Choosing moments to bound the energy of a nine-site piece of the triangular lattice in the Hubbard model

The sites, with one orbital each, lie on a triangular grid:

 1   2       3   4
   5   6   7       8
         9

The 11 nearest-neighbour bonds are 1–2, 3–4, 5–6–7, 1–5, 2–5, 2–6, 3–7, 4–8, 6–9 and 7–9. The Hamiltonian is H = −t Σ hᵢⱼ + Σ εᵢnᵢ + U Σ nᵢ↑nᵢ↓, where hᵢⱼ = Σσ (c†ᵢσ cⱼσ + h.c.) hops along a bond. Here t = −1 and U = 8, so energies are in units of |t|. The site energy εᵢ is −1 on site 7, and 0 elsewhere.

E₀ is the lowest energy of this finite lattice model with eight electrons. Which of 10 families of constraints raise a lower bound on it most?

Bounds are rounded outwards (lower ones down, upper ones up), and in the table of candidates, shares between 1.5% and 2% are rounded down. Unless stated otherwise, gaps and percentages come from the printed numbers.

The one-electron levels are −2.304, −1.714, −1.196, −1, −0.563, 0.136, 1.194, 1.645 and 2.802, so eight free electrons close a shell below a gap of 0.437, at a total of −12.43. With the interaction, the best determinant found, with Sᶻ = 2, gives E₀ ≤ −4.855, and a Lanczos vector of spin 0 over 15,876 determinants gives E₀ ≤ −5.761. Their difference, 0.906, serves as the correlation energy.

A ground state makes the matrix ⟨A†B⟩ positive semidefinite for A, B in any list of operators, and has ⟨A†(Σnᵢ − 8)⟩ = 0, so the least ⟨H⟩ under these conditions is a lower bound. The first list has 1, cᵢσ, nᵢ, nᵢ↑nᵢ↓, cᵢ↑cᵢ↓, the spins Sᵢ and their adjoints. Averaging over spin rotations and the symmetry (2↔5) leaves 218 unknown moments, and the bound is −11.910. No state has the optimal moments found. They make site 7 empty, single and double with probabilities p₀ = 0.000, p₁ = 1.000 and p₂ = 0.000, for which Cauchy–Schwarz limits √(⟨h₃₇⟩² + ⟨h₆₇⟩² + ⟨h₇₉⟩²) to √(8p₁)(√p₀ + √p₂) = 0.00, yet they have √(1.219² + 0.665² + 1.264²) = 1.88.

At site 2 the equations of motion are
  [c₂↑, H] = c₁↑ + c₅↑ + c₆↑ + 8n₂↓c₂↑,
  [n₂↓c₂↑, H] = 8n₂↓c₂↑ + (n₂↓c₁↑ − S⁻₂c₁↓ + c†₁↓c₂↑c₂↓) + (n₂↓c₅↑ − S⁻₂c₅↓ + c†₅↓c₂↑c₂↓) + (n₂↓c₆↑ − S⁻₂c₆↓ + c†₆↓c₂↑c₂↓).
They suggest some of these 10 candidates, each taken together with adjoints, spin-rotated images and i ↔ j:
- Hubbard operators: nᵢ↓cᵢ↑ on the 9 sites
- bond hops: c†ᵢσ cⱼσ′ on the 11 bonds
- spin-dressed electrons: Sᶻᵢcⱼ↑ + S⁻ᵢcⱼ↓ on the 11 bonds
- charge-dressed electrons: nᵢcⱼ↑ on the 11 bonds
- assisted hops: Σσ (nᵢ,−σ − ½)c†ᵢσ cⱼσ on the 11 bonds
- distant spin dressings: Sᶻᵢcₖ↑ + S⁻ᵢcₖ↓ on the 9 pairs i, k two bonds apart
- distant charge dressings: nᵢcₖ↑ on the 9 pairs i, k two bonds apart
- two-site density matrices: ρ ⪰ 0 on the 11 bonds
- three-site density matrices: ρ ⪰ 0 on the 13 connected triples
- stationarity conditions: ⟨[H, A†B]⟩ = 0, true of any eigenstate, for A and B of the form cᵢ↑ or nᵢ↓cᵢ↑

Each round tries every candidate left. The table gives the share of the remaining gap that it closes, and the best is kept. A row ends when its family is kept. We stop after six rounds. Figures for sets whose bounds aren't printed use unrounded values.

candidate | round 1 | round 2 | round 3 | round 4 | round 5 | round 6
Hubbard operators | 71% | 35%
bond hops | 71% | 24% | 7% | 1% | <0.1% | 0%
spin-dressed electrons | 0% | 18% | 39%
charge-dressed electrons | 40% | 3% | 12% | 14%
assisted hops | 59% | 25% | 15% | 5% | 3% | 3%
distant spin dressings | 0% | 0.2% | 9% | 8% | 10% | 9%
distant charge dressings | 1% | 0% | 1.8% | 3% | 6% | 6%
two-site density matrices | 47% | 0% | 0% | 0% | 0% | 0%
three-site density matrices | 87%
stationarity conditions | 0% | 16% | 19% | 10% | 11%

round | added | moments | largest block | seconds for the kept set | E₀ ≥ | gap/correlation energy
1 | three-site density matrices | 893 | 16 | 0.6 | −6.566 | 89%
2 | Hubbard operators | 932 | 16 | 0.6 | −6.282 | 58%
3 | spin-dressed electrons | 1154 | 33 | 0.8 | −6.081 | 35%
4 | charge-dressed electrons | 1551 | 50 | 1.9 | −6.035 | 30%
5 | stationarity conditions | 1609 | 50 | 2.7 | −6.005 | 27%
6 | distant spin dressings | 2154 | 64 | 5.1 | −5.982 | 24%

The spin-dressed electrons work together with the three-site density matrices: they raise the bound by under 0.001 in round 1, but by 0.143 in round 2. Once the three-site density matrices are in, the gain from bond hops falls from 4.383 to 0.192. Leaving one family out of the final set multiplies its gap by 1.67 (three-site density matrices), 2.1 (Hubbard operators), 1.58 (spin-dressed electrons), 1.20 (charge-dressed electrons), 1.11 (stationarity conditions) and 1.10 (distant spin dressings).

Here are some uncertified moments of the optima found, beside the symmetry-averaged trial state's.

moment | round 1 | round 2 | round 6 | trial state
⟨n₁⟩ | 0.872 | 0.852 | 0.895 | 0.949
⟨n₂⟩ | 0.889 | 0.818 | 0.830 | 0.857
⟨n₃⟩ | 0.865 | 0.913 | 0.896 | 0.887
⟨n₄⟩ | 0.886 | 0.954 | 0.961 | 0.960
⟨n₆⟩ | 0.870 | 0.817 | 0.798 | 0.759
⟨n₇⟩ | 0.958 | 0.966 | 0.933 | 0.928
⟨n₈⟩ | 0.918 | 0.969 | 0.984 | 0.980
⟨n₁↑n₁↓⟩ | 0.028 | 0.016 | 0.018 | 0.025
⟨n₂↑n₂↓⟩ | 0.032 | 0.017 | 0.016 | 0.019
⟨n₃↑n₃↓⟩ | 0.035 | 0.034 | 0.027 | 0.026
⟨n₄↑n₄↓⟩ | 0.036 | 0.038 | 0.035 | 0.035
⟨n₆↑n₆↓⟩ | 0.059 | 0.039 | 0.038 | 0.038
⟨n₇↑n₇↓⟩ | 0.076 | 0.062 | 0.048 | 0.051
⟨n₈↑n₈↓⟩ | 0.020 | 0.021 | 0.023 | 0.023
⟨h₁₂⟩ | −0.739 | −0.640 | −0.595 | −0.559
⟨h₂₅⟩ | −0.296 | −0.363 | −0.355 | −0.286
⟨h₂₆⟩ | −0.837 | −0.732 | −0.672 | −0.690
⟨h₃₄⟩ | −0.785 | −0.697 | −0.580 | −0.543
⟨h₃₇⟩ | −1.075 | −0.941 | −0.904 | −0.917
⟨h₄₈⟩ | −0.883 | −0.806 | −0.825 | −0.852
⟨h₆₇⟩ | −0.914 | −0.655 | −0.586 | −0.575
⟨S₁·S₂⟩ | −0.239 | −0.175 | −0.198 | −0.359
⟨S₂·S₅⟩ | 0.134 | 0.142 | 0.129 | 0.161
⟨S₂·S₆⟩ | −0.229 | −0.148 | −0.127 | −0.160
⟨S₃·S₄⟩ | −0.249 | −0.303 | −0.236 | −0.196
⟨S₃·S₇⟩ | −0.448 | −0.462 | −0.462 | −0.448
⟨S₄·S₈⟩ | −0.482 | −0.522 | −0.579 | −0.601

With the multipliers checked in interval arithmetic, the families kept give −5.982 ≤ E₀ ≤ −5.761. For other values of U, here is the bracket with the first list and Hubbard operators, and the share of it that one more family closes.

U | −8 | −2 | 1 | 2 | 4 | 16
E₀ ≤ | −37.019 | −17.196 | −10.532 | −9.158 | −7.410 | −4.719
E₀ ≥ | −37.784 | −17.565 | −10.858 | −9.884 | −8.700 | −6.730
bond hops | 23% | 37% | 42% | 30% | 26% | 11%
spin-dressed electrons | 33% | 53% | 72% | 66% | 68% | 68%
charge-dressed electrons | 70% | 65% | 34% | 26% | 26% | 48%
assisted hops | 33% | 16% | 17% | 21% | 29% | 60%
distant spin dressings | 3% | 11% | 19% | 12% | 17% | 16%
distant charge dressings | 7% | 11% | 6% | 4% | 4% | 5%
two-site density matrices | 26% | 20% | 26% | 26% | 32% | 63%
three-site density matrices | 65% | 55% | 62% | 59% | 64% | 80%
stationarity conditions | 3% | 0.4% | 1% | 1% | 1% | 1%